The Hartree–Fock weight in p-cresol, from energy moments

p-Cresol, C₇H₈O, has the SMILES Cc1ccc(O)cc1, whose order numbers its heavy atoms. Its heavy atoms are held planar, with these (x, y, z) in Å and their images under x → −x: C1 (0, −0.09, 2.49), C2 (0, −0.07, 0.98), C3 (0, 1.14, 0.28), C4 (0, 1.18, −1.12), C5 (0, −0.02, −1.84), O6 (0, −0.06, −3.21), C7 (0, −1.24, −1.16), C8 (0, −1.25, 0.23), H on C1 (−0.88, 0.42, 2.91), H on C1 (0, −1.12, 2.88), H on O6 (0, 0.85, −3.55). The other hydrogens lie on the outer bisectors, with C–H = 1.09 Å. π means odd in x. Ĥ is the Coulomb Hamiltonian of 8 of its 10 valence π electrons (50 electrons in all are frozen) in 8 orbitals: π₂² π₃² π₄² π₅² of Hartree–Fock (RHF) in 6-31G, and the 4 virtual π combinations closest to the STO-3G space. Its rounded integrals define a finite-basis problem, not the continuum one. Energies are in mEh, with totals counted from E(RHF) = −344.463 Eh. The Fock levels are π₂ −567 (40% on C1), π₃ −467 (20% on O6), π₄ −341, π₅ −305 (28% on C2), π₆ 229 (27% on C3), π₇ 234 (33% on C5), π₈ 450 and π₉ 677. Percentages are uncertified weights of orbitals on atoms and, below, of vectors in excitations i → a of the RHF determinant (only the largest are listed).

ψ is the lowest of 1764 ¹A′ states (in Cs), with energy E₀. Bound w = |⟨Φ|ψ⟩|², for the RHF determinant Φ, from its Lanczos coefficients a_k (diagonal) and b_k, which encode its energy moments, and a sharp floor under the second level. Bounds are rounded outwards. Widths are taken from the printed bounds; other table entries, intermediate steps and diagnostics use unrounded values.

As exceptions, (V/D)², the share of the variance and the share of the slack come from the printed numbers.

The second ¹A′ level (46% π₅ → π₆), rounded down, is β = 174. A verified Cholesky factorization of Ĥ − β plus a rank-one term proves that only ψ lies below it (this step needs the whole matrix, and is not timed below). So w is Φ's whole weight below 174. These are the heaviest excitations in ψ, each with the norm V and mean energy D of its part of ĤΦ, and the first-order weight (V/D)² (all uncertified):
excitation | coupling V | energy D | (V/D)² | weight in ψ
π₄ π₅ → π₆ π₇ | 96 | 738 | 0.017 | 0.022
π₄² → π₆² | 82 | 654 | 0.016 | 0.017
π₅² → π₇² | 72 | 624 | 0.013 | 0.015
π₃ π₄ → π₆ π₈ | 74 | 1158 | 0.0041 | 0.0090
π₃ π₅ → π₇ π₈ | 61 | 1137 | 0.0029 | 0.0070

Their V² make up 52% of the variance, b₁² = 242.17². With a₁ = 0, Cantelli's inequality gives w ≥ 174²/(174² + 242.17²) ≈ 0.340. Next, a₂ = 1032.85, so the Ritz values are 516.425 ∓ √(516.425² + 242.17²) = −53.96 and 1086.81. As E₀ is below the first, averaging (Ĥ − 1086.81)² in Φ gives w ≤ (242.17² + 1086.81²)/1140.77² ≈ 0.953 (Gauss). For the other side, the pivots of the Lanczos matrix minus β start from d₁ = −174, with d₂ = 1032.85 − 174 + 242.17²/174 = 1195.9. Closing the chain with a* = β + b₂²/d₂ = 174 + 537.23²/1195.9 = 415.3 makes β an eigenvalue, with the levels −101.7, 174 and 1375.9 (Gauss–Radau) and the lowest eigenvector (1, −0.4201, 0.4365). No spectrum with these moments has less weight below β (Chebyshev–Markov–Stieltjes), so w ≥ 1/(1 + 0.4201² + 0.4365²) ≈ 0.731.

Repeating this for 8 steps (28 ms to find a_k and b_k), the lowest levels also enclose E₀ (Lehmann, Ritz). The last column uses the uncertified w = 0.91183:
k | a_k | b_k | d_k | a* | E₀ ≥ | E₀ ≤ | w ≥ | w ≤ | width/(1 − w)
1 | 0 | 242 | −174 | −163 | −337.1 | 0 | 0.340 | 1 | 7.5
2 | 1033 | 537 | 1196 | 415 | −101.8 | −53.9 | 0.731 | 0.953 | 2.5
3 | 1488 | 739 | 1072 | 683 | −76.4 | −64.3 | 0.849 | 0.927 | 0.88
4 | 2034 | 875 | 1351 | 741 | −70.1 | −66.8 | 0.891 | 0.917 | 0.29
5 | 2200 | 1032 | 1459 | 904 | −68.47 | −67.51 | 0.9042 | 0.9132 | 0.10
6 | 2857 | 1013 | 1953 | 700 | −67.88 | −67.67 | 0.9098 | 0.9122 | 0.027
7 | 2918 | 1034 | 2218 | 656 | −67.735 | −67.697 | 0.91147 | 0.91192 | 0.0051
8 | 2436 | 1168 | 1780 | 941 | −67.713 | −67.702 | 0.91174 | 0.91188 | 0.0016

At k = 3, 81% of the slack is in the lower bound, whose spectrum puts 0.11 at 174. The true second level has 2.9×10⁻⁷, and the heaviest excited levels have 0.0045 at 464 (40% π₃ → π₆), 0.045 at 474 (33% π₄ π₅ → π₆ π₇) and 0.0046 at 830 (19% π₄ π₅ → π₆ π₇), uncertified. Lowering β to 53 or −19 would leave w ≥ 0.699 or 0.294. Knowing E₀ = −67.71 would give Eckart's w ≥ 174/241.71 ≈ 0.719, and Gordon's w ≤ 1/(1 + (67.71/242.17)²) ≈ 0.928, and then [0.877, 0.915] at k = 2, [0.9033, 0.9125] at k = 3 and [0.9096, 0.9120] at k = 4.

Varying C1–C2 (moving its two sides rigidly), with new orbitals each time:
C1–C2 | b₁ | a₂ | b₂ | β | w ≥ (Cantelli) | w at k = 2 | w later | heaviest excitation
1.30 Å | 224 | 923 | 483 | 175 | 0.379 | [0.749, 0.950] | [0.9103, 0.9142] at k = 6 | 1.7% π₄ π₅ → π₆ π₇
1.51 Å | 242 | 1033 | 537 | 174 | 0.340 | [0.731, 0.953] | [0.9098, 0.9122] at k = 6 | 2.2% π₄ π₅ → π₆ π₇
1.70 Å | 248 | 1035 | 527 | 170 | 0.320 | [0.726, 0.952] | [0.9075, 0.9096] at k = 6 | 2.3% π₄ π₅ → π₆ π₇
1.80 Å | 248 | 1032 | 525 | 170 | 0.319 | [0.726, 0.951] | [0.9070, 0.9090] at k = 6 | 2.3% π₄ π₅ → π₆ π₇